An electron in a layer with a magnetic field: Temple and Lehmann bounds

In effective atomic units, H = −½ d²/dz² + 0.00125z² acts in the 1D continuum region 0 < z < 10, with ψ = 0 on both walls. A magnetic field B = 0.05 lies in the plane of the walls, and the momentum along them centres its parabola at z = 0. Enclose E, the lowest level.

Bounds, including intermediate ones, are rounded outwards (lower ones down, upper ones up). Gaps and percentages come from the printed numbers.

If E < ρ ≤ E₂, the second level, then (H − E)(H − ρ) ≥ 0. That gives Temple's E ≥ ⟨H⟩ − variance/(ρ − ⟨H⟩) whenever ⟨H⟩ < ρ. Since 0.00125z² ≥ 0, and the second level without it is at least 0.1973, E₂ ≥ 0.1973. Rounding down, take ρ = 0.19.

Put z = 10x and write ψ = f(x). On 0 < x < 1,
  Hf = [−f″ + 25x² f]/200.
The measure is dx, and f needs f(0) = 0 and f(1) = 0. The first three basis functions are
  f₁ = x − x²,  Hf₁ = 1/100 + (1/8)x³ − (1/8)x⁴
  f₂ = x² − x³,  Hf₂ = −1/100 + (3/100)x + (1/8)x⁴ − (1/8)x⁵
  f₃ = x³ − x⁴,  Hf₃ = −(3/100)x + (3/50)x² + (1/8)x⁵ − (1/8)x⁶
i, j | ⟨fᵢ, fⱼ⟩ | ⟨fᵢ, Hfⱼ⟩ | ⟨Hfᵢ, Hfⱼ⟩
1, 1 | 1/30 | 1/350 | 2893/10080000
1, 2 | 1/60 | 53/33600 | 569/2880000
2, 2 | 1/105 | 293/252000 | 6287/27720000
1, 3 | 1/105 | 251/252000 | 653/3960000
2, 3 | 1/168 | 61/72000 | 633/3080000
3, 3 | 1/252 | 59/86625 | 127697/600600000

Alone, f₁ has ⟨H⟩ = 3/35 ≈ 0.0857 and variance 0.001263. Subtracting 0.001263/0.1043 ≈ 0.0121 gives E ≥ 0.0736.
The 2×2 secular equation 672000ε² − 226720ε + 14121 = 0 has roots 0.082418 and 0.25497 (rounded up), so E ≤ 0.082418. Lehmann's vector, which maximizes the Temple bound, is near
  f = 2f₁ − f₂ = 2x − 3x² + x³,
  Hf = 3/100 − (3/100)x + (1/4)x³ − (3/8)x⁴ + (1/8)x⁵,
with ⟨H⟩ = 1583/19200 ≈ 0.082448 and variance 8.7445e-4. Subtracting 8.7445e-4/0.10755 ≈ 0.008131 gives E ≥ 0.07431.
The 3×3 secular equation ε³ − 0.89121212ε² + 0.20661629ε − 0.011475933 ≈ 0 has roots 0.081686, 0.25198 and 0.55755 (rounded up), so E ≤ 0.081686. Lehmann's vector is near
  f = 3f₁ + 2f₂ − 3f₃ = 3x − x² − 5x³ + 3x⁴,
  Hf = 1/100 + (3/20)x − (9/50)x² + (3/8)x³ − (1/8)x⁴ − (5/8)x⁵ + (3/8)x⁶,
with ⟨H⟩ = 37877/458700 ≈ 0.08257 and variance 2.526e-4. Subtracting 2.526e-4/0.1074 ≈ 0.00235 gives E ≥ 0.08022.

More polynomials close the gap, which is given relative to Δ = E₂ − E ≈ 0.157:
functions | Ritz upper | Temple with Ritz's vector | Lehmann lower | gap/Δ | seconds
1 | 0.086 | 0.073 | 0.073 | 0.083 | 0.001
2 | 0.0825 | 0.0738 | 0.0751 | 0.047 | 0.002
3 | 0.0817 | 0.0781 | 0.0802 | 0.0096 | 0.003
4 | 0.081432 | 0.081311 | 0.081375 | 3.6e-4 | 0.003
6 | 0.08142811 | 0.08142728 | 0.08142776 | 2.2e-6 | 0.007
8 | 0.0814280911 | 0.0814280852 | 0.0814280889 | 1.4e-8 | 0.01

The lower bound that each floor gives, with three functions (the last is min Hψ/ψ for a polynomial with one node):
floor | ρ | Lehmann
potential's minimum | 0.1973 | 0.08045
local energy | 0.238 | 0.08125
At ρ = 0.19, raising the lower bound from 0.0802 to 0.0814280889 closes 82% of the 3-function gap.

Local-energy bounds on the same level as the outer wall moves:
outer wall's z | lower | upper
7 | 0.11761 | 0.11762
9 | 0.08776 | 0.08777
10 | 0.08142 | 0.08143
13 | 0.07547 | 0.07548